Is the ground state in a magnetic field rotationally symmetric?

(a) A particle in the plane has H = −∇² − BL + B²r²/4 + v, with L its angular momentum, B = 3 and v = r + 1/r². Let E(m) be its lowest energy with L = m. Without a field the ground state has m = 0. Prove or refute that it still has.
(b) As in (a), with v = r + 2/r².

Bounds are rounded outwards (lower ones down, upper ones up). Differences and percentages come from the rounded numbers as printed.

(a) For ψ = rᵐe^(imθ)f(r) with m ≥ 0, f is a radial function in 2m + 2 dimensions with V = v + B²r²/4 − mB, and E(−m) = E(m) + 2mB.

For m = 3, V = 9r²/4 + r − 9 + 1/r². Take f = φ = r⁴ e^(−5r), so that f′/φ = 4/r − 5. Averaging over the normalized φ², ⟨rⁿ⁺¹⟩/⟨rⁿ⟩ = (n + 16)/10, so ⟨1/r²⟩ = 10/21, ⟨1/r⟩ = 2/3, ⟨r⟩ = 8/5 and ⟨r²⟩ = 68/25. Then
  kinetic = ⟨25 − 40/r + 16/r²⟩ = 25 − 80/3 + 160/21 = 125/21
  potential = ⟨9r²/4 + r − 9 + 1/r²⟩ = 153/25 + 8/5 − 9 + 10/21 = −422/525
and E(3) ≤ 125/21 − 422/525 = 901/175 < 5.149.

For m = 0, V = 9r²/4 + r + 1/r². For real W(r), integrating ‖ψ′ + Wψ‖² by parts gives H = A†A + U, with A = d/dr + W and U = V + div W − W², where div W = W′ + W/r (it is enough to treat ψ that vanish near r = 0). As A†A ≥ 0, E(0) ≥ inf U, and a number lies under U if the difference can be written with no negative term. With W = ar, U = (9/4 − a²)r² + r + 2a + 1/r², and inf U is largest near a = 1.18. For W = 7r/6,
  div W = 7/3 and W² = 49r²/36
  U = 8r²/9 + r + 7/3 + 1/r²
  r²(U − 259/50) = 8r⁴/9 + r³ − 427r²/150 + 1 = (r − 9/10)²(8r²/9 + 13r/5 + 13573/19200) + (2601/6400)(r − 523/510)² ≥ 0
so E(0) ≥ 259/50 = 5.18.

So the claim is false. Uncertified, the levels for m = 0 to 5 are 7.0614, 5.4232, 5.0964, 5.0778, 5.1470 and 5.2464. The proved E(0) − E(3) ≥ 5.18 − 5.149 = 0.031 is 1.6% of the numerical difference.

(b) For m = 4, V = 9r²/4 + r − 12 + 2/r². Take f = φ = r⁴ e^(−5r), so that f′/φ = 4/r − 5. Averaging over the normalized φ², ⟨rⁿ⁺¹⟩/⟨rⁿ⟩ = (n + 18)/10, so ⟨1/r²⟩ = 25/68, ⟨1/r⟩ = 10/17, ⟨r⟩ = 9/5 and ⟨r²⟩ = 171/50. Then
  kinetic = ⟨25 − 40/r + 16/r²⟩ = 25 − 400/17 + 100/17 = 125/17
  potential = ⟨9r²/4 + r − 12 + 2/r²⟩ = 1539/200 + 9/5 − 12 + 25/34 = −6017/3400
and E(4) ≤ 125/17 − 6017/3400 = 18983/3400 < 5.59.

For m = 0, V = 9r²/4 + r + 2/r². With W = ar, U = (9/4 − a²)r² + r + 2a + 2/r², and inf U is largest near a = 0.956. For W = r,
  div W = 2 and W² = r²
  U = 5r²/4 + r + 2 + 2/r²
  r²(U − 31/5) = 5r⁴/4 + r³ − 21r²/5 + 2 = (r − 1)²(5r²/4 + 7r/2 + 3/4) + (4/5)(r − 5/4)² ≥ 0
so E(0) ≥ 31/5 = 6.2.

So the claim is false. Uncertified, the levels for m = 0 to 5 are 8.423, 6.461, 5.786, 5.572, 5.527 and 5.554. The proved E(0) − E(4) ≥ 6.2 − 5.59 = 0.61 is 21% of the numerical difference.